The saturation field of a spin-½ Heisenberg strip with two sites, one triangle and two squares per cell

Each cell n ∈ ℤ has spins aₙ and bₙ of length ½ (ħ = 1), and

H = H₀ − h Sᶻ_total, with H₀ = Σₙ [−aₙ·aₙ₊₁ + aₙ·bₙ₊₁ + bₙ·aₙ₊₂ + aₙ·aₙ₊₂].

Bracket h_sat, the least h at which the polarized state is a ground state.

Bounds and percentage ranges are rounded outwards (lower ends down, upper ends up), but values after ≈ are rounded to the nearest. Excesses come from the printed numbers.

The polarized state has ⟨H₀⟩ = −1/4 + 3 × 1/4 = 0.5 per cell. A magnon (one spin lowered by a step) of momentum k costs an eigenvalue of h + T, where the Hermitian matrix T has

T_aa = −1 − cos k + cos 2k, T_bb = −1, T_ab = 0.5 (e^(ik) + e^(−2ik)).

With u = cos k, det(h + T) = h² + 2u²h − uh − 3h − 2u³ − 2u² + 2.5u + 1.5. This is h(h − 2) at k = 0 and (h − 1)(h + 1) at k = π. Over all k, the largest root in h occurs at k ≈ 0.508π. Below it a magnon lowers the energy, so h_sat ≥ h₁ ≈ 2.36694.

For each spin let ν = ½ − Sᶻ and β = S⁺. Then, summing the quadratic form over sites, H = const + β†(h + T)β + V, with

V = Σₙ [−ν(aₙ)ν(aₙ₊₁) + ν(aₙ)ν(bₙ₊₁) + ν(bₙ)ν(aₙ₊₂) + ν(aₙ)ν(aₙ₊₂)].

Magnons attract through ν(aₙ)ν(aₙ₊₁), so h₁ might not suffice.

N magnons that change H₀ by E prove h_sat ≥ −E/N. On Bloch sums of the magnon pairs a₁b₁, a₁a₂, a₁a₄ and b₁a₂ with momentum π, H₀ changes by [[−2, −0.5, 0, −0.5], [−0.5, −4, 1, −0.5], [0, 1, −2, 0], [−0.5, −0.5, 0, −2]], with lowest level at most −4.6180, so h_sat ≥ 2.3090, not yet above h₁. Each row below limits the span from the first magnon to the last, in sites ordered a₁, b₁, a₂, …, which cramps the larger N.

N | greatest span | states | momentum | mean span | h_sat ≥ | above h₁?
2 | 48 | 96 | π | 3.8 | 2.5146 | yes
3 | 24 | 552 | 0.48π | 13.6 | 2.4178 | yes
4 | 16 | 1120 | 0 | 11.8 | 2.3240 | no
5 | 12 | 990 | 0.94π | 10.3 | 1.9431 | no
6 | 12 | 1584 | 0 | 10.5 | 1.7930 | no

The two magnons favour a₁a₂ (57%), a₁a₄ (14%) and a₁b₁ (4.2%), with the rest spread over other configurations.

From above, H is the sum of the translates of

K = −(1/2) (a₁·a₂ + a₂·a₃) + a₁·b₂ + b₁·a₃ + a₁·a₃ − h[(1/3) (aᶻ₁ + aᶻ₂ + aᶻ₃) + (1/2) (bᶻ₁ + bᶻ₂)],

whose polarized state lies below all its states with 1, 2, 3 and 4 magnons beyond h ≈ 4.2164, 2.597, 1.896 and 0.920 respectively (no larger number needs more than the highest of these), so h_sat ≤ 4.217. Longer runs of sites, and added terms that cancel between translates, give these upper bounds:

best cluster tried of each length | equal shares | best terms added | excess over 2.5146 | time
a₁…a₃ | 4.217 | 2.701 | 7.4% | 0.06 s
a₁…b₃ | 4.077 | 2.697 | 7.3% | 0.08 s
b₁…b₄ | 3.323 | 2.691 | 7.0% | 0.1 s
a₁…b₄ | 3.031 | 2.691 | 7.0% | 0.4 s
a₁…a₅ | 3.265 | 2.608 | 3.7% | 2 s

So 2.5146 ≤ h_sat ≤ 2.608, which exceeds h₁ by 6.2 to 10.2%. The lower bound comes from the row with N = 2 and greatest span 48, and the upper from the row a₁…a₅, by separate certificates that are not printed.

With coupling g on aₙ·bₙ₊₁ + bₙ·aₙ₊₂ + aₙ·aₙ₊₂, and 2, 3 and 4 magnons kept within spans of only 32, 16 and 10 sites, which can understate or hide their binding:

g | h₁ | reached at | from 2 to 4 magnons | best upper bound on a₁…b₄
0.25 | 0.5 | k = 0 | not needed | 0.5001
0.5 | 1 | k = 0 | no clear gain | 1.0999
1.5 | 3.9669 | k ≈ 0.519π | 4.0743 (N = 2) | 4.2836
2 | 5.5850 | k ≈ 0.525π | 5.6507 (N = 2) | 5.8768
3 | 8.8388 | k ≈ 0.532π | no clear gain | 9.0632